Frustration among eleven commuting Pauli strings on six qubits

Each site has a spin ½ with Pauli matrices X, Y, Z, and a string is a product of these. Using the relations among its commuting terms, find the lowest eigenvalue E₀ of
  (a) H = Z₅X₆ − X₁X₂X₄ − Y₁Y₂X₆ + Y₁X₃Y₄ + Y₂Y₃Z₄ − Z₃X₄Z₅ + Z₃X₄X₆ + X₁Z₂Y₃Y₄ − Z₁Z₂X₄Z₅ − Y₁Y₃Z₄X₆ + Y₂X₃Y₄Z₅
  (b) H = −2X₅Z₆ − 2Z₁X₂Z₄ − X₁Y₂X₅ + X₁Y₂Z₆ − 2X₁X₃X₄ − Z₃Z₄X₅ + Z₃Z₄Z₆ − X₁Y₂Z₃Z₄ − Y₁Z₂Z₄X₅ − X₂X₃Z₅X₆ − Z₂X₄Y₅X₆
  (c) H = 2Z₅Z₆ − 4Z₁Z₂X₄ − 5Z₃X₄Z₅ + 5Z₃X₄Z₆ − 5Z₁Z₂Z₃Z₅ − 5Z₁Z₂Z₃Z₆ + 5X₁X₂X₄Z₆ − 5Y₁Y₃Z₄Z₆ + 4X₁Z₄Y₅Y₆ − 4Y₂X₃Y₄Z₅ − 2Z₂X₃Y₅Y₆
  (d) H = Z₅Z₆ + 2X₁Z₂Z₃ − 2Z₁X₂Z₄ + Y₁Y₂Z₅ − Y₁Y₂Z₆ − 2Y₁Y₃Y₄ − Z₃Z₄Z₅ − Z₃Z₄Z₆ + Y₁X₃X₄Z₆ − 2Y₂Y₃Y₄Z₅ − X₂Y₃Y₅Y₆

(a) Give each string the sign that H favours: g₁ = −Z₅X₆, g₂ = X₁X₂X₄, g₃ = Y₁Y₂X₆, g₄ = −Y₁X₃Y₄, g₅ = −Y₂Y₃Z₄, g₆ = Z₃X₄Z₅, g₇ = −Z₃X₄X₆, g₈ = −X₁Z₂Y₃Y₄, g₉ = Z₁Z₂X₄Z₅, g₁₀ = Y₁Y₃Z₄X₆, g₁₁ = −Y₂X₃Y₄Z₅. With the projectors uₖ = (1 − gₖ)/2,
  H = −11 + 2u₁ + 2u₂ + 2u₃ + 2u₄ + 2u₅ + 2u₆ + 2u₇ + 2u₈ + 2u₉ + 2u₁₀ + 2u₁₁.

Where a product is −1, at least one factor is −1. Among the frustrated products are
  g₄g₇g₁₀ = (−Y₁Y₃Z₄X₆)(Y₁Y₃Z₄X₆) = −1, so u₄ + u₇ + u₁₀ ≥ 1
  g₅g₆g₁₁ = (Y₂X₃Y₄Z₅)(−Y₂X₃Y₄Z₅) = −1, so u₅ + u₆ + u₁₁ ≥ 1
With weights 2 and 2 they add up to 2u₄ + 2u₅ + 2u₆ + 2u₇ + 2u₁₀ + 2u₁₁ ≥ 4. No coefficient exceeds H's, so E₀ ≥ −11 + 4 = −7.

The strings g₁, g₂, g₃, g₄ and g₅ are independent, so some state has g₁ = g₂ = g₃ = g₄ = g₅ = 1. In it
  g₆ = g₁g₃g₄g₅ = 1
  g₇ = g₃g₄g₅ = 1
  g₈ = g₂g₅ = 1
  g₉ = g₁g₂g₃ = 1
  g₁₀ = −g₃g₅ = −1
  g₁₁ = −g₁g₃g₄ = −1
It pays for g₁₀ and g₁₁, and has energy −11 + 2 + 2 = −7. The bounds meet, so E₀ = −7.

(b) Let g₁ = X₅Z₆, g₂ = Z₁X₂Z₄, g₃ = X₁Y₂X₅, g₄ = −X₁Y₂Z₆, g₅ = X₁X₃X₄, g₆ = Z₃Z₄X₅, g₇ = −Z₃Z₄Z₆, g₈ = X₁Y₂Z₃Z₄, g₉ = Y₁Z₂Z₄X₅, g₁₀ = X₂X₃Z₅X₆, g₁₁ = Z₂X₄Y₅X₆. Then
  H = −14 + 4u₁ + 4u₂ + 2u₃ + 2u₄ + 4u₅ + 2u₆ + 2u₇ + 2u₈ + 2u₉ + 2u₁₀ + 2u₁₁.

Among the frustrated products are
  g₁g₃g₄ = (X₁Y₂Z₆)(−X₁Y₂Z₆) = −1, so u₁ + u₃ + u₄ ≥ 1
  g₁g₆g₇ = (Z₃Z₄Z₆)(−Z₃Z₄Z₆) = −1, so u₁ + u₆ + u₇ ≥ 1
With weights 2 and 2 they add up to 4u₁ + 2u₃ + 2u₄ + 2u₆ + 2u₇ ≥ 4, so E₀ ≥ −14 + 4 = −10.

The strings g₁, g₂, g₃, g₅, g₆ and g₁₀ are independent, so some state has g₁ = g₂ = g₅ = g₁₀ = 1, g₃ = g₆ = −1. In it
  g₄ = −g₁g₃ = 1
  g₇ = −g₁g₆ = 1
  g₈ = g₃g₆ = 1
  g₉ = −g₂g₃ = 1
  g₁₁ = −g₃g₅g₁₀ = 1
It pays for g₃ and g₆, and has energy −14 + 2 + 2 = −10. The bounds meet, so E₀ = −10.

(c) Let g₁ = −Z₅Z₆, g₂ = Z₁Z₂X₄, g₃ = Z₃X₄Z₅, g₄ = −Z₃X₄Z₆, g₅ = Z₁Z₂Z₃Z₅, g₆ = Z₁Z₂Z₃Z₆, g₇ = −X₁X₂X₄Z₆, g₈ = Y₁Y₃Z₄Z₆, g₉ = −X₁Z₄Y₅Y₆, g₁₀ = Y₂X₃Y₄Z₅, g₁₁ = Z₂X₃Y₅Y₆. Then
  H = −46 + 4u₁ + 8u₂ + 10u₃ + 10u₄ + 10u₅ + 10u₆ + 10u₇ + 10u₈ + 8u₉ + 8u₁₀ + 4u₁₁.

Among the frustrated products are
  g₁g₅g₆ = (−Z₁Z₂Z₃Z₆)(Z₁Z₂Z₃Z₆) = −1, so u₁ + u₅ + u₆ ≥ 1
  g₂g₄g₆ = (−Z₁Z₂Z₃Z₆)(Z₁Z₂Z₃Z₆) = −1, so u₂ + u₄ + u₆ ≥ 1
  g₅g₇g₈g₁₀ = (Y₁Y₂Z₃X₄Z₅Z₆)(Y₁Y₃Z₄Z₆)(Y₂X₃Y₄Z₅) = (−Y₂X₃Y₄Z₅)(Y₂X₃Y₄Z₅) = −1, so u₅ + u₇ + u₈ + u₁₀ ≥ 1
With weights 2, 8 and 8 they add up to 2u₁ + 8u₂ + 8u₄ + 10u₅ + 10u₆ + 8u₇ + 8u₈ + 8u₁₀ ≥ 18, so E₀ ≥ −46 + 18 = −28.

The strings g₁, g₂, g₃, g₇, g₈ and g₉ are independent, so some state has g₁ = g₃ = g₇ = g₈ = g₉ = 1, g₂ = −1. In it
  g₄ = g₁g₃ = 1
  g₅ = g₂g₃ = −1
  g₆ = −g₁g₂g₃ = 1
  g₁₀ = −g₂g₃g₇g₈ = 1
  g₁₁ = −g₁g₂g₃g₈g₉ = 1
It pays for g₂ and g₅, and has energy −46 + 8 + 10 = −28. The bounds meet, so E₀ = −28.

(d) Let g₁ = −Z₅Z₆, g₂ = −X₁Z₂Z₃, g₃ = Z₁X₂Z₄, g₄ = −Y₁Y₂Z₅, g₅ = Y₁Y₂Z₆, g₆ = Y₁Y₃Y₄, g₇ = Z₃Z₄Z₅, g₈ = Z₃Z₄Z₆, g₉ = −Y₁X₃X₄Z₆, g₁₀ = Y₂Y₃Y₄Z₅, g₁₁ = X₂Y₃Y₅Y₆. Then
  H = −15 + 2u₁ + 4u₂ + 4u₃ + 2u₄ + 2u₅ + 4u₆ + 2u₇ + 2u₈ + 2u₉ + 4u₁₀ + 2u₁₁.

Among the frustrated products are
  g₁g₇g₈ = (−Z₃Z₄Z₆)(Z₃Z₄Z₆) = −1, so u₁ + u₇ + u₈ ≥ 1
  g₄g₆g₁₀ = (−Y₂Y₃Y₄Z₅)(Y₂Y₃Y₄Z₅) = −1, so u₄ + u₆ + u₁₀ ≥ 1
  g₁g₅g₆g₁₀ = (−Y₁Y₂Z₅)(Y₁Y₃Y₄)(Y₂Y₃Y₄Z₅) = (−Y₂Y₃Y₄Z₅)(Y₂Y₃Y₄Z₅) = −1, so u₁ + u₅ + u₆ + u₁₀ ≥ 1
  g₂g₃g₅g₈ = (−Y₁Y₂Z₃Z₄)(Y₁Y₂Z₆)(Z₃Z₄Z₆) = (−Z₃Z₄Z₆)(Z₃Z₄Z₆) = −1, so u₂ + u₃ + u₅ + u₈ ≥ 1
  g₂g₃g₆g₇g₁₀ = (−Y₁Y₂Z₃Z₄)(Y₁Y₃Y₄)(Z₃Z₄Z₅)(Y₂Y₃Y₄Z₅) = (Y₂X₃X₄)(Z₃Z₄Z₅)(Y₂Y₃Y₄Z₅) = (−Y₂Y₃Y₄Z₅)(Y₂Y₃Y₄Z₅) = −1, so u₂ + u₃ + u₆ + u₇ + u₁₀ ≥ 1
With weights 1, 2, 1, 1 and 1 they add up to 2u₁ + 2u₂ + 2u₃ + 2u₄ + 2u₅ + 4u₆ + 2u₇ + 2u₈ + 4u₁₀ ≥ 6, so E₀ ≥ −15 + 6 = −9.

The strings g₁, g₂, g₃, g₄, g₆ and g₁₁ are independent, so some state has g₁ = g₂ = g₃ = g₄ = g₁₁ = 1, g₆ = −1. In it
  g₅ = g₁g₄ = 1
  g₇ = g₂g₃g₄ = 1
  g₈ = −g₁g₂g₃g₄ = −1
  g₉ = −g₁g₂g₃g₄g₆ = 1
  g₁₀ = −g₄g₆ = 1
It pays for g₆ and g₈, and has energy −15 + 4 + 2 = −9. The bounds meet, so E₀ = −9.